Density-matrix bounds for MgBr₂ as the Mg–Br1 bond stretches, (8e, 8o)

The model geometry is linear, with these bond lengths in Å: each Mg–Br 2.34. From there Mg–Br1 is set to r = 2, 2.34, 2.8, 3.4, 4, 4.7 and 5.8 Å, the pieces moving rigidly. At each point H is the Coulomb Hamiltonian of 8 electrons in the 8 natural orbitals of a ¹A₁ CASSCF/cc-pVDZ solution, with 37 inner orbitals (19 a₁, 2 a₂, 8 b₁, 8 b₂) kept full. This finite model is defined by its integrals in double precision, and its lower bounds say nothing about the continuum.

Orbitals at 2.34 Å (C2v labels; main atomic weights; outer means beyond the valence shells):
1 (a₁): σ on Br1; Br1 4p 85%
2 (b₁), 3 (b₂): Br2 4pπ
4 (a₁): σ on Br2; Br2 4p 85%
5 (a₁): outer σ
6 (b₁), 7 (b₂): outer Br2 dπ
8 (a₁): outer σ

E(r) is H's lowest singlet eigenvalue, in millihartree (mEh) from −5344.555 hartree. The correlation energy will mean its depth below the restricted Hartree–Fock solution of H that is reached from Φ, the closed-shell determinant of these orbitals with most weight in that state. How do the lower bounds hold up along this path, and do MP2 or coupled cluster fall below them?

Energy bounds are rounded outwards (lower ones down, upper ones up), and MP2, CCSD and CCSD(T) energies towards E. The bounds' gaps, and the percentages that follow, come from the printed numbers.

⟨H⟩ is linear in the one- and two-electron density matrices (the moments), so its minimum under conditions that every state obeys is a lower bound, here certified in interval arithmetic. The minimizing moments are called the optimum. With annihilators a, occupations n = a†a and their total N, ⟨B†B⟩ ≥ 0 for any linear combination B of monomials aa (D), a†a† (Q) or a†a (G). For aaa (T1) or a†aa (T2), the three-electron terms cancel in ⟨B†B + BB†⟩ ≥ 0. The moments are spin-invariant, and obey the sum rules ⟨X(N − 8)⟩ = ⟨XS_z⟩ = 0 for X = 1 or a†a.

Full CI gives the trial state Ψ (¹A₁), which is numerically exact, so the gaps below are the lower bounds' own slack.
r | natural occupations | weight of Φ | correlation energy | E ≤
2 Å | 1.99 1.99 1.99 1.97 0.02 0.02 0.02 0.01 | 0.97 | 48.9 | −11.394
2.34 Å | 1.99 1.99 1.99 1.97 0.02 0.02 0.02 0.01 | 0.97 | 50.4 | −50.339
2.8 Å | 1.99 1.99 1.97 1.97 0.03 0.02 0.02 0.02 | 0.96 | 53.8 | −26.760
3.4 Å | 1.99 1.99 1.97 1.93 0.08 0.02 0.02 0.02 | 0.94 | 60.7 | 22.639
4 Å | 1.99 1.99 1.97 1.77 0.23 0.02 0.02 0.02 | 0.86 | 74.7 | 59.039
4.7 Å | 1.99 1.99 1.98 1.40 0.60 0.02 0.02 0.02 | 0.68 | 103 | 76.632
5.8 Å | 1.99 1.99 1.98 1.10 0.90 0.02 0.02 0.02 | 0.54 | 138 | 81.000

Lower bounds, with each gap as a share of the correlation energy:
r | DQ | DQG | DQG+T1 | DQG+T1+T2
2 Å | −202.7 (391%) | −15.15 (7.7%) | −12.005 (1.2%) | −11.451 (0.12%)
2.34 Å | −251 (398%) | −54.20 (7.7%) | −50.979 (1.3%) | −50.398 (0.12%)
2.8 Å | −249 (413%) | −30.86 (7.6%) | −27.471 (1.3%) | −26.822 (0.12%)
3.4 Å | −294 (522%) | 18.20 (7.3%) | 21.791 (1.4%) | 22.571 (0.11%)
4 Å | −306 (489%) | 54.23 (6.4%) | 57.968 (1.4%) | 58.966 (0.098%)
4.7 Å | −298 (364%) | 71.68 (4.8%) | 75.423 (1.2%) | 76.558 (0.072%)
5.8 Å | −286 (266%) | 76.10 (3.6%) | 79.849 (0.83%) | 80.932 (0.049%)
mean seconds | 0.06 | 0.1 | 0.3 | 1.9

Next is the DQG optimum, uncertified. An eigenvalue is the least value of a condition's mean square over B with coefficients of norm 1 (– if above −10⁻⁵).
r | DQG gap | largest difference from Ψ's occupations | T1 eigenvalue | T2 eigenvalue | gap closed by T1
2 Å | 3.756 | 0.0042 | −0.0048 | −0.0066 | 84%
2.34 Å | 3.861 | 0.0043 | −0.0049 | −0.0067 | 83%
2.8 Å | 4.10 | 0.0045 | −0.0049 | −0.0068 | 83%
3.4 Å | 4.439 | 0.0047 | −0.0052 | −0.0069 | 81%
4 Å | 4.809 | 0.0052 | −0.0063 | −0.0075 | 78%
4.7 Å | 4.952 | 0.0054 | −0.0060 | −0.0091 | 76%
5.8 Å | 4.90 | 0.0053 | −0.0058 | −0.0095 | 77%

At 2.34 Å, Ψ has the leading weights |22220000⟩ 0.969, |02220002⟩ 0.0048, |21211100⟩ 0.0047 (digits are occupations of that point's natural orbitals, in order). The DQG optimum violates T2, for example on orbitals 2 [Br2 4pπ], 4 [σ on Br2], 5 [outer σ] and 6 [outer Br2 dπ]. Take B₁ = a†₆↓a₆↑a₄↑ and B₂ = a†₅↓a₆↑a₂↑ (braces are anticommutators).
rounded mean of | Ψ | DQG
{B₁†, B₁} = n₄↑n₆↑(1−n₆↓) + (1−n₄↑)(1−n₆↑)n₆↓ = n₆↓ + n₄↑n₆↑ − n₄↑n₆↓ − n₆↑n₆↓ | 0.0035 | 0.0025
{B₂†, B₂} = n₂↑(1−n₅↓)n₆↑ + (1−n₂↑)n₅↓(1−n₆↑) | 0.0025 | −0.0006
{B₁†, B₂} = −[n₆↑ + (1−n₆↑)]a†₄↑a†₅↓a₆↓a₂↑ = −a†₄↑a†₅↓a₆↓a₂↑ | −0.0020 | −0.0031
The last column's −0.0006 for B₂ is already impossible, and the cross term makes it worse. For B = B₁ + B₂, ⟨B†B + BB†⟩ = 0.0025 − 0.0006 − 2×0.0031 = −0.0043, against 0.0020 in Ψ. Alone, this 2×2 block gives E ≥ −53.85, closing 9.1% of the gap.

That optimum also violates T1, for example on orbitals 2 [Br2 4pπ], 4 [σ on Br2] and 6 [outer Br2 dπ]. Take B₁ = a₄↓a₄↑a₂↑ and B₂ = a₆↓a₆↑a₂↑.
rounded mean of | Ψ | DQG
{B₁†, B₁} = n₂↑n₄↑n₄↓ + (1−n₂↑)(1−n₄↑)(1−n₄↓) = 1 − n₂↑ − n₄↑ − n₄↓ + n₂↑n₄↑ + n₂↑n₄↓ + n₄↑n₄↓ | 0.9787 | 0.9836
{B₂†, B₂} = n₂↑n₆↑n₆↓ + (1−n₂↑)(1−n₆↑)(1−n₆↓) | 0.0025 | 0.0009
{B₁†, B₂} = [n₂↑ + (1−n₂↑)]a†₄↑a†₄↓a₆↓a₆↑ = a†₄↑a†₄↓a₆↓a₆↑ | −0.0446 | −0.0500
In the last column the cross term's size exceeds the Cauchy–Schwarz limit √(0.9836×0.0009) = 0.0298. For B = B₁ + 14B₂, ⟨B†B + BB†⟩ = 0.9836 + 196×0.0009 − 28×0.0500 = −0.2400, against 0.2199 in Ψ. Alone, this 2×2 block gives E ≥ −54.05, closing 3.9% of the gap.

At 4.7 Å, where the DQG gap is largest in mEh, Ψ has the leading weights |22220000⟩ 0.684, |22202000⟩ 0.291, |12120110⟩ 0.0032. The DQG optimum violates T2, for example on orbitals 1 [Br2 4pπ], 3 [σ on Br2], 6 [outer Br2 dσ] and 7 [outer Br2 dπ]. Take B₁ = a†₇↓a₇↑a₃↑ and B₂ = a†₆↓a₇↑a₁↑.
rounded mean of | Ψ | DQG
{B₁†, B₁} = n₃↑n₇↑(1−n₇↓) + (1−n₃↑)(1−n₇↑)n₇↓ = n₇↓ + n₃↑n₇↑ − n₃↑n₇↓ − n₇↑n₇↓ | 0.0034 | 0.0016
{B₂†, B₂} = n₁↑(1−n₆↓)n₇↑ + (1−n₁↑)n₆↓(1−n₇↑) | 0.0025 | −0.0008
{B₁†, B₂} = −[n₇↑ + (1−n₇↑)]a†₃↑a†₆↓a₇↓a₁↑ = −a†₃↑a†₆↓a₇↓a₁↑ | −0.0019 | −0.0028
The last column's −0.0008 for B₂ is already impossible, and the cross term makes it worse. For B = B₁ + B₂, ⟨B†B + BB†⟩ = 0.0016 − 0.0008 − 2×0.0028 = −0.0048, against 0.0021 in Ψ. Alone, this 2×2 block gives E ≥ 72.14, closing 9.3% of the gap.

That optimum also violates T1, for example on orbitals 3 [σ on Br2], 4 [σ(Mg–Br1)], 5 [σ*(Mg–Br1)] and 6 [outer Br2 dσ]. Take B₁ = a₆↓a₆↑a₄↑ and B₂ = a₆↑a₅↓a₃↑.
rounded mean of | Ψ | DQG
{B₁†, B₁} = n₄↑n₆↑n₆↓ + (1−n₄↑)(1−n₆↑)(1−n₆↓) = 1 − n₄↑ − n₆↑ − n₆↓ + n₄↑n₆↑ + n₄↑n₆↓ + n₆↑n₆↓ | 0.2969 | 0.2922
{B₂†, B₂} = n₃↑n₅↓n₆↑ + (1−n₃↑)(1−n₅↓)(1−n₆↑) | 0.0035 | −0.0002
{B₁†, B₂} = −[n₆↑ + (1−n₆↑)]a†₄↑a†₆↓a₅↓a₃↑ = −a†₄↑a†₆↓a₅↓a₃↑ | −0.0031 | −0.0242
The last column's −0.0002 for B₂ is already impossible, and the cross term makes it worse. For B = B₁ + 8B₂, ⟨B†B + BB†⟩ = 0.2922 − 64×0.0002 − 16×0.0242 = −0.1078, against 0.4713 in Ψ. Alone, this 2×2 block gives E ≥ 71.70, closing 0.4% of the gap.

At 5.8 Å, Ψ has the leading weights |22220000⟩ 0.537, |22202000⟩ 0.439, |12120110⟩ 0.0025. The DQG optimum violates T2, for example on orbitals 1 [Br2 4pπ], 3 [σ on Br2], 6 [outer Br2 dσ] and 7 [outer Br2 dπ]. Take B₁ = a†₇↓a₇↑a₃↑ and B₂ = a†₆↓a₇↑a₁↑.
rounded mean of | Ψ | DQG
{B₁†, B₁} = n₃↑n₇↑(1−n₇↓) + (1−n₃↑)(1−n₇↑)n₇↓ = n₇↓ + n₃↑n₇↑ − n₃↑n₇↓ − n₇↑n₇↓ | 0.0034 | 0.0017
{B₂†, B₂} = n₁↑(1−n₆↓)n₇↑ + (1−n₁↑)n₆↓(1−n₇↑) | 0.0025 | −0.0007
{B₁†, B₂} = −[n₇↑ + (1−n₇↑)]a†₃↑a†₆↓a₇↓a₁↑ = −a†₃↑a†₆↓a₇↓a₁↑ | 0.0019 | 0.0028
The last column's −0.0007 for B₂ is already impossible, and the cross term makes it worse. For B = B₁ − B₂, ⟨B†B + BB†⟩ = 0.0017 − 0.0007 − 2×0.0028 = −0.0046, against 0.0021 in Ψ. Alone, this 2×2 block, the better of two tried, gives E ≥ 76.56, closing 9.4% of the gap.

MP2, CCSD (iterated from the CISD amplitudes) and CCSD(T) are floating-point values for the same H, on the restricted Hartree–Fock solution that Φ relaxes to. A value below a lower bound is marked with the first rung that shows it. Unmarked values lie above E.
r | HOMO–LUMO gap (hartree) | MP2 | CCSD | CCSD(T)
2 Å | 0.91 | −3.9 | −11.297 | −11.304
2.34 Å | 0.83 | −42.2 | −50.237 | −50.246
2.8 Å | 0.62 | −17.1 | −26.646 | −26.664
3.4 Å | 0.41 | 36.1 | 22.788 | 22.733
4 Å | 0.27 | 81.3 | 59.30 | 59.073
4.7 Å | 0.18 | 116.8 | 77.16 | 76.04 < DQG+T1+T2
5.8 Å | 0.12 | 133.4 | 81.70 | 78.6 < DQG+T1
CCSD(T) is below this H's exact energy at 4.7 Å and 5.8 Å, at 5.8 Å by at least 80.932 − 78.6 = 2.332 mEh (1.7% of the correlation energy).

One point's lower bound and another's upper bound enclose E(5.8 Å) − E(2.34 Å), which the trial energies put at 131.339.
conditions | at least | at most | width over that
DQG | 76.10 − (−50.339) = 126.439 | 81.000 − (−54.20) = 135.2 | 6.7%
DQG+T1 | 79.849 − (−50.339) = 130.188 | 81.000 − (−50.979) = 131.979 | 1.4%
DQG+T1+T2 | 80.932 − (−50.339) = 131.271 | 81.000 − (−50.398) = 131.398 | 0.097%
DQG proves that 2.34 Å is the lowest of these points in this orbital space, whereas DQ cannot rule out 2 Å, 2.8 Å, 3.4 Å, 4 Å, 4.7 Å or 5.8 Å.